A one-dimensional mixture of two Bose gases with contact repulsion

Spinless particles fill an infinite line, with ħ = 1, total density 1 and pair potentials λc δ(x − x′). We bound the ground-state energy per particle, E, at λ = 0.05, 0.1, 1 and 2.

Species | Density | Mass | c with A | c with B
A (boson) | 0.1 | 1 | 8 | 3
B (boson) | 0.9 | 0.5 | 3 | 5

Bounds on E and e(γ) are rounded outwards (lower ones down, upper ones up). Gaps come from the printed numbers.

A Lieb–Liniger gas of density n, inverse mass μ and coupling g has the energy density μn³e(γ)/2, with γ = g/(μn). Here e rises from γ at weak coupling to π²/3, and is enclosed from its integral equation, at the unrounded γ. The lowest state of any symmetry is bosonic, so this is a lower bound for any set of species that share μ and g. Split H into such pieces, where the μ's of those that hold a species add to at most its 1/mass, and the g's of those that hold a pair to at most its λc. The pieces' energies add to a lower bound.

λ | Piece | n | μ | g | γ | e(γ) ≥ | Energy
0.05 | AB | 1 | 1 | 0.15 | 0.150 | 0.126798 | 0.0633990
0.05 | B | 0.9 | 1 | 0.1 | 0.111 | 0.0961919 | 0.0350619
So E ≥ 0.09846. Unused coupling: AA 0.25.
0.1 | AB | 1 | 1 | 0.3 | 0.300 | 0.2360 | 0.11800
0.1 | B | 0.9 | 1 | 0.2 | 0.222 | 0.1809 | 0.06594
So E ≥ 0.1839. Unused coupling: AA 0.5.
1 | AB | 1 | 1 | 3 | 3.00 | 1.3520 | 0.6760
1 | B | 0.9 | 1 | 2 | 2.22 | 1.1249 | 0.4100
So E ≥ 1.086. Unused coupling: AA 5.
2 | AB | 1 | 1 | 5.7 | 5.70 | 1.8766 | 0.9383
2 | B | 0.9 | 1 | 4.3 | 4.78 | 1.7312 | 0.6310
So E ≥ 1.569. Unused coupling: AA 10.3, AB 0.3.

From above, a group of species shares one Lieb–Liniger wavefunction, with μ averaged over its particles and g over its pairs. Groups that overlap are independent, and add the mean field λc n n′ for each two of their species.

λ | Group | n | μ | g | γ | e(γ) ≤ | Energy
0.05 | AB | 1 | 1.9 | 0.2335 | 0.123 | 0.1056 | 0.100320
So E ≤ 0.10032.
0.1 | AB | 1 | 1.9 | 0.467 | 0.246 | 0.1980 | 0.18810
So E ≤ 0.1881.
1 | AB | 1 | 1.9 | 4.67 | 2.46 | 1.200 | 1.1400
So E ≤ 1.140.
2 | AB | 1 | 1.9 | 9.34 | 4.92 | 1.755 | 1.6673
So E ≤ 1.668.

Method | λ = 0.05 | λ = 0.1 | λ = 1 | λ = 2
E ≥, pieces of one species (0.05 s per λ) | 0.08693 | 0.1619 | 0.943 | 1.354
E ≥, pieces of up to two species (0.04 s) | 0.09846 | 0.1839 | 1.086 | 1.569
E ≤, all independent | 0.10044 | 0.1890 | 1.214 | 1.895
E ≤, one group | 0.10032 | 0.1881 | 1.140 | 1.668
E ≤, all apart | 0.11118 | 0.2070 | 1.198 | 1.723
E ≤, best grouping | 0.10032 | 0.1881 | 1.140 | 1.668
best gap/upper bound | 1.9% | 2.2% | 4.7% | 5.9%